A sum of squares for two coupled anharmonic coordinates

(a) A particle in two dimensions has H = −∇² + V with V = x⁴/2 + 4x²y² + 2x²y + x² + 2y² (ħ²/2m = 1). E₀ is its lowest energy. Enclose E₀ between a sum of squares and a Gaussian.
(b) As in (a), with V = x⁴ + 4x²y² + 2x²y + x² + 2y².
(c) As in (a), with V = 4x⁴ + 4x²y² + 2x²y + x² + 2y².

Bounds are rounded outwards (lower ones down, upper ones up). Gaps and percentages come from the rounded numbers as printed.

(a) For any real vector field W, H = ΣAᵢ†Aᵢ + U with Aᵢ = ∂ᵢ + Wᵢ and U = V + div W − |W|². So E₀ ≥ min U.

W = (4x/3, 4y/3) has div W = 8/3 and |W|² = 16x²/9 + 16y²/9, so
  U = x⁴/2 + 4x²y² + 2x²y − 7x²/9 + 2y²/9 + 8/3
    = (1/2)(x² − 37/36)² + 4(xy + x/4)² + 2y²/9 + 5543/2592
and E₀ ≥ 5543/2592 > 2.138.

W = (x, 7y/5) has div W = 12/5 and |W|² = x² + 49y²/25, so
  U = x⁴/2 + 4x²y² + 2x²y + y²/25 + 12/5
    = (1/2)(x² − 1/4)² + 4(xy + x/4)² + y²/25 + 379/160
and E₀ ≥ 379/160 > 2.368.

W = (6x/5, 2x²/5 + 7y/5) has div W = 13/5 and |W|² = 4x⁴/25 + 28x²y/25 + 36x²/25 + 49y²/25, so
  U = 17x⁴/50 + 4x²y² + 22x²y/25 − 11x²/25 + y²/25 + 13/5
    = (17/50)(x² + 2y/17 − 12/17)² + 4(xy + x/10)² + (3/85)(y + 4/5)² + 301/125
and E₀ ≥ 301/125 = 2.408.

Upper bound. Let ψ² be Gaussian with variances (α, β) and mean (0, y₀), so that its kinetic energy is 1/(4α) + 1/(4β). Here ⟨V⟩ = 3α²/2 + 4y₀²α + 4αβ + 2y₀α + α + 2y₀² + 2β. With α = 3/10, β = 3/10 and y₀ = −1/10, E₀ ≤ (5/6 + 5/6) + (27/200 + 93/250 − 3/50 + 3/10 + 31/50) = 9101/3000 < 3.034.

So 2.408 ≤ E₀ ≤ 3.034, a gap of 21% of the zero-point energy. Numerically (uncertified) E₀ ≈ 2.9960. On the same scale the lower bounds 2.138, 2.368 and 2.408 miss it by 29%, 21% and 20%, and the upper by 1.3%.

(b) W = (4x/3, 4y/3) has div W = 8/3 and |W|² = 16x²/9 + 16y²/9, so
  U = x⁴ + 4x²y² + 2x²y − 7x²/9 + 2y²/9 + 8/3
    = (x² − 5/9)² + 4(xy + x/4)² + x²/12 + 2y²/9 + 191/81
and E₀ ≥ 191/81 > 2.358.

W = (6x/5, 7y/5) has div W = 13/5 and |W|² = 36x²/25 + 49y²/25, so
  U = x⁴ + 4x²y² + 2x²y − 11x²/25 + y²/25 + 13/5
    = (x² − 21/50)² + 4(xy + x/4)² + 3x²/20 + y²/25 + 6059/2500
and E₀ ≥ 6059/2500 > 2.423.

W = (6x/5, 2x²/5 + 7y/5) has div W = 13/5 and |W|² = 4x⁴/25 + 28x²y/25 + 36x²/25 + 49y²/25, so
  U = 21x⁴/25 + 4x²y² + 22x²y/25 − 11x²/25 + y²/25 + 13/5
    = (21/25)(x² − y/14 − 9/28)² + 4(xy + x/8)² + 3x²/80 + (1/28)(y − 27/50)² + 6257/2500
and E₀ ≥ 6257/2500 > 2.502.

Upper bound. Here ⟨V⟩ = 3α² + 4y₀²α + 4αβ + 2y₀α + α + 2y₀² + 2β. With α = 1/4, β = 1/4 and y₀ = −1/8, E₀ ≤ (1 + 1) + (3/16 + 17/64 − 1/16 + 1/4 + 17/32) = 203/64 < 3.172.

So 2.502 ≤ E₀ ≤ 3.172, a gap of 22% of the zero-point energy. Numerically (uncertified) E₀ ≈ 3.1153. On the same scale the lower bounds 2.358, 2.423 and 2.502 miss it by 24%, 22% and 20%, and the upper by 1.8%.

(c) W = (7x/5, 7y/5) has div W = 14/5 and |W|² = 49x²/25 + 49y²/25, so
  U = 4x⁴ + 4x²y² + 2x²y − 24x²/25 + y²/25 + 14/5
    = 4(x² − 17/100)² + 4(xy + x/4)² + 3x²/20 + y²/25 + 6711/2500
and E₀ ≥ 6711/2500 > 2.68.

W = (9x/5, 7y/5) has div W = 16/5 and |W|² = 81x²/25 + 49y²/25, so
  U = 4x⁴ + 4x²y² + 2x²y − 56x²/25 + y²/25 + 16/5
    = 4(x² − 33/100)² + 4(xy + x/4)² + 3x²/20 + y²/25 + 6911/2500
and E₀ ≥ 6911/2500 > 2.76.

Upper bound. Here ⟨V⟩ = 12α² + 4y₀²α + 4αβ + 2y₀α + α + 2y₀² + 2β. With α = 3/16, β = 1/4 and y₀ = −1/16, E₀ ≤ (4/3 + 1) + (27/64 + 195/1024 − 3/128 + 3/16 + 65/128) = 11113/3072 < 3.62.

So 2.76 ≤ E₀ ≤ 3.62, a gap of 24% of the zero-point energy. Numerically (uncertified) E₀ ≈ 3.555. On the same scale the lower bounds 2.68 and 2.76 miss it by 25% and 22%, and the upper by 1.8%.